Density-matrix conditions for a seven-site cluster with 11 bonds in the Hubbard model

The seven sites have one orbital each, and the 11 bonds are 1–2–3–4–5, 1–4, 2–4, 2–5, 2–6, 2–7, 4–6 and 4–7. The Hamiltonian is H = −t Σ hᵢⱼ + U Σ nᵢ↑nᵢ↓, where hᵢⱼ = Σσ (c†ᵢσ cⱼσ + h.c.) hops along a bond. Here t = 1 and U = 2, so energies are in units of t.

We bound E₀, the lowest energy of this finite lattice model with five electrons and any spin, by minimizing ⟨H⟩ under conditions that every two-electron density matrix obeys. The dual solutions are verified in interval arithmetic.

Bounds are rounded outwards (lower ones down, upper ones up). Gaps, gains and their percentages come from the printed numbers.

The one-electron levels are −3.702, 0 (four times), 1 and 2.702, so five free electrons leave an open shell, with three in the four orbitals at 0. The best determinant found gives E₀ ≤ −6.5755 and a Lanczos vector of spin 1/2 over 735 determinants gives E₀ ≤ −6.6784, a correlation energy of 0.1029.

Averaged over spin rotations and the 240 permutations of the sites that preserve H, the one- and two-electron density matrices have 40 distinct entries, which fix ⟨H⟩ and are tied by ⟨Σnᵢ⟩ = 5 and ⟨c†c(Σnᵢ − 5)⟩ = 0. Condition D asks for ⟨A†A⟩ ≥ 0 for every combination A of products cc, which gives blocks of 28 singlet and 21 triplet pairs. Alone, it lets all 10 electron pairs take the ground state of two electrons with the one-body terms divided by 4. That energy is at least −1.6261 for a singlet and −0.9254 for a triplet, so E₀ ≥ 10×(−1.6261) = −16.2610. This puts 4.81 electrons in one orbital.

Q does the same for c†c†, and G for c†c less a constant, with 49 charge and 49 spin operators. T1 and T2 ask for ⟨A†A + AA†⟩ ≥ 0 with A made of ccc or of c†cc, in which three-electron terms cancel; T2 has 343 spin-½ and 147 spin-3/2 operators. Symmetry splits the blocks further.

conditions | largest block | seconds | E₀ ≥ | gap/correlation energy
DQ | 10 | 0.06 | −6.957 | 271%
DG | 13 | 0.1 | −6.7779 | 97%
DQG | 13 | 0.1 | −6.7779 | 97%
DQG + T1 | 22 | 0.2 | −6.7716 | 91%
DQG + T2 terms within a bond | 18 | 0.1 | −6.7778 | 97%
DQG + T2 terms on any two sites | 33 | 0.2 | −6.7771 | 96%
DQG + T1 + T2 | 69 | 0.5 | −6.7346 | 55%
DQG at Sᶻ = ½, without the spin average | 25 | 0.2 | −6.7338 | 54%

The optima found violate the missing conditions by these lowest eigenvalues, for A with a unit vector of coefficients over distinct products of spin orbitals.

optimum | Q (singlet, triplet) | G (charge, spin) | T1 (spin ½, 3/2) | T2 (spin ½, 3/2)
D | −1.5, −1.5 | −0.63, −7.2 | −1.5, −1.5 | −7.2, −7.2
DQ | imposed | −0.027, −0.059 | −0.016, −0.016 | −0.061, −0.084
DG | ≥ 0, ≥ 0 | imposed | −0.0023, ≥ 0 | −0.011, −0.012
DQG | imposed | imposed | −0.0023, ≥ 0 | −0.011, −0.012
DQG + T1 | imposed | imposed | imposed | −0.011, −0.012

A most violated T2 operator at the DQG optimum has 0%, 25% and 75% of its weight on one, two and three sites. Of the 0.0433 that T1 and T2 gain together, T1 alone brings 15% and T2 within bonds 0.2%. Taking one block out of DQG lowers its unrounded bound by 0.521 for D's singlets, 0.133 for G's spin block, 0.018 for G's charge block and 0.002 for D's triplets, and by under 0.001 for Q's singlets or Q's triplets. Some of the uncertified optimal moments compare with the symmetry-averaged trial state's as follows.

moment | DQ | DQG | all five | trial state
⟨n₁⟩ | 0.763 | 0.768 | 0.770 | 0.769
⟨n₂⟩ | 0.592 | 0.580 | 0.576 | 0.577
⟨n₁↑n₁↓⟩ | 0.011 | 0.022 | 0.025 | 0.031
⟨n₂↑n₂↓⟩ | 0.028 | 0.053 | 0.062 | 0.064
⟨h₁₂⟩ | 0.607 | 0.609 | 0.610 | 0.611
⟨h₂₄⟩ | 1.111 | 1.119 | 1.131 | 1.140
⟨S₁·S₂⟩ | −0.076 | −0.049 | −0.047 | −0.040
⟨S₂·S₄⟩ | −0.216 | −0.163 | −0.144 | −0.145
natural occupation 2 | 0.746 | 0.754 | 0.755 | 0.757
natural occupation 3 | 0.746 | 0.754 | 0.755 | 0.757
natural occupation 4 | 0.746 | 0.754 | 0.755 | 0.757

As U varies, the first three rungs give these lower bounds.

U | best determinant | trial spin | E₀ ≤ | DQ | DG | DQG | last gap/correlation energy
−4 | −13.028 | 1/2 | −13.348 | −41.823 | −14.687 | −14.623 | 398%
1 | −6.968 | 1/2 | −6.998 | −7.106 | −7.033 | −7.033 | 117%
2 | −6.5755 | 1/2 | −6.6784 | −6.957 | −6.7779 | −6.7779 | 97%
4 | −5.920 | 1/2 | −6.217 | −6.803 | −6.452 | −6.451 | 79%
8 | −5.053 | 1/2 | −5.694 | −6.674 | −6.128 | −6.119 | 66%
16 | −4.199 | 1/2 | −5.253 | −6.582 | −5.881 | −5.849 | 57%